Certified bond orders and spin densities of the cation of pentadienal in the Pariser–Parr–Pople model

The neutral parent is C₅H₆O, with the SMILES C=CC=CC=O. Its six heavy atoms, numbered in that order, have one π orbital each, and the five bonds are 1–2–3–4–5–6. The Hamiltonian is H = −t Σ hᵢⱼ + Σ εᵢnᵢ + U Σ nᵢ↑nᵢ↓ + Σ Vᵢⱼ(nᵢ − 1)(nⱼ − 1), where hᵢⱼ = Σσ (c†ᵢσ cⱼσ + h.c.) hops along a bond. Here t = 2.4 eV and U = 8 eV. The site energy εᵢ is −4 eV on oxygen 6, and 0 elsewhere. The geometry is idealized as flat, with bonds of 1.4 Å and 120° angles; 1–2–3–4, 2–3–4–5 and 3–4–5–6 are trans. The last sum has each pair of atoms once. At r Å apart, Vᵢⱼ is the screened form U/(2√(1 + 0.6117r²)) rounded to 0.01 eV, which at the shortest distances gives 2.70 eV at 1.40 Å, 1.87 eV at 2.42 Å and 1.31 eV at 3.70 Å.

Consider the lowest state of this finite lattice model with five π electrons and total spin S = Sᶻ = 1/2, or the equal mixture if there are several. We bound its expectation values of 12 local operators X, such as h₅₆, Sᶻ₁, n₁↑n₁↓ and S₅·S₆. A bond's order is ⟨hᵢⱼ⟩/2.

Bounds are rounded outwards (lower ones down, upper ones up, after a tiny safety margin that can shift even round values). Ratios and percentages come from the printed numbers.

The Hückel levels are −5.436, −3.897, −1.953, 0.413, 2.645 and 4.228 eV, so five free electrons leave an open shell, with one in the orbital at −1.953 eV. Atom by atom, the frontier orbital is (0.52, 0.42, −0.18, −0.57, −0.29, 0.34) at −1.953 eV. A Lanczos vector of spin 1/2 over 300 determinants shows that the lowest doublet has ⟨H⟩ ≤ −15.5898 eV, against −14.7245 eV for the best determinant found, a correlation energy of 0.8653 eV. So that doublet's ⟨X⟩ lies between the least and greatest values over all moments that obey its ceiling on ⟨H⟩, make ⟨A†B⟩ a positive semidefinite matrix, and have ⟨A†Z⟩ = 0 for Z = Σnᵢ − 5 and the total Sᶻ − 1/2 and S⁺. A and B run over 1, cᵢσ, nᵢ, nᵢ↑nᵢ↓, cᵢ↑cᵢ↓ and the spins Sᵢ and the families below, together with adjoints, spin-rotated images and i ↔ j.

level | added | moments | ⟨H⟩ ≥ | room under the ceiling | room/correlation energy | seconds for all X
1 | nᵢ↓cᵢ↑ on the 6 atoms | 303 | −16.7250 | 1.1352 | 131% | 2.6
2 | c†c and cc on all 15 pairs (the D, Q and G conditions) | 1173 | −15.6811 | 0.0913 | 11% | 66
3 | Sᶻᵢcⱼ↑ + S⁻ᵢcⱼ↓ on the 5 bonds; nᵢcⱼ↑ on the 5 bonds; c†ⱼ↓cᵢ↑cᵢ↓ on the 5 bonds | 1957 | −15.6336 | 0.0438 | 5.1% | 130
4 | stationarity conditions, ⟨[H, A†B]⟩ = 0, true of any eigenstate, for A and B of the form cᵢ↑ or nᵢ↓cᵢ↑ | 2047 | −15.6329 | 0.0431 | 5.0% | 140

Each end of each interval on ⟨X⟩ has its own verified certificate.

X | free electrons | level 1 | level 2 | level 3 | level 4 | trial state
h₁₂ | 1.239 | [0.43, 1.86] | [1.06, 1.50] | [1.138, 1.438] | [1.218, 1.362] | 1.302
h₂₃ | 1.189 | [0.20, 1.71] | [0.93, 1.32] | [1.003, 1.269] | [1.074, 1.196] | 1.140
h₃₄ | 1.204 | [0.29, 1.76] | [0.91, 1.35] | [0.989, 1.288] | [1.065, 1.205] | 1.146
h₄₅ | 0.897 | [0.09, 1.67] | [0.66, 1.18] | [0.734, 1.099] | [0.829, 1.002] | 0.902
h₅₆ | 1.340 | [0.39, 1.94] | [1.16, 1.67] | [1.274, 1.619] | [1.365, 1.546] | 1.483
h₅₆ − h₄₅ | 0.443 | [−1.09, 1.71] | [0.02, 0.96] | [0.203, 0.860] | [0.384, 0.698] | 0.581
Sᶻ₁ | 0.136 | [−0.24, 0.47] | [0.06, 0.30] | [0.099, 0.259] | [0.130, 0.230] | 0.182
Sᶻ₅ | 0.041 | [−0.23, 0.35] | [−0.100, 0.020] | [−0.090, −0.003] | [−0.070, −0.024] | −0.053
n₁↑n₁↓ | 0.048 | [−0.01, 0.26] | [0.007, 0.082] | [0.0146, 0.0678] | [0.0278, 0.0475] | 0.0373
n₆↑n₆↓ | 0.663 | [−0.01, 0.62] | [0.11, 0.34] | [0.152, 0.302] | [0.187, 0.260] | 0.229
S₄·S₅ | −0.066 | [−0.63, 0.63] | [−0.243, −0.053] | [−0.209, −0.074] | [−0.194, −0.085] | −0.131
S₅·S₆ | −0.165 | [−0.68, 0.68] | [−0.46, −0.25] | [−0.432, −0.287] | [−0.418, −0.300] | −0.369

Level 2 proves that bond 5–6 has a higher order than 4–5 and that the interaction lowers ⟨S₅·S₆⟩. Level 3 proves that the spin density on atom 5 is negative. Level 4 proves that the interaction lowers ⟨n₁↑n₁↓⟩. Subtracting level 4's intervals of h₅₆ and h₄₅ would give [0.363, 0.717], 1.13 times as wide as bounding the difference itself. Stationarity narrows the intervals by 19% for S₅·S₆ up to 63% for n₁↑n₁↓.

A worse trial state raises the ceiling. At level 3 the interval for h₄₅ then grows like this:

ceiling raised by | room | interval | width/√room
0 | 0.0438 | [0.734, 1.099] | 1.7
0.04 | 0.0838 | [0.663, 1.166] | 1.7
0.1 | 0.1438 | [0.583, 1.239] | 1.7
0.7 | 0.7438 | [0.156, 1.598] | 1.7

From the first row to the third, the width goes as the room to the power 0.49, near the ½ expected if the least energy at fixed ⟨X⟩ is quadratic in ⟨X⟩.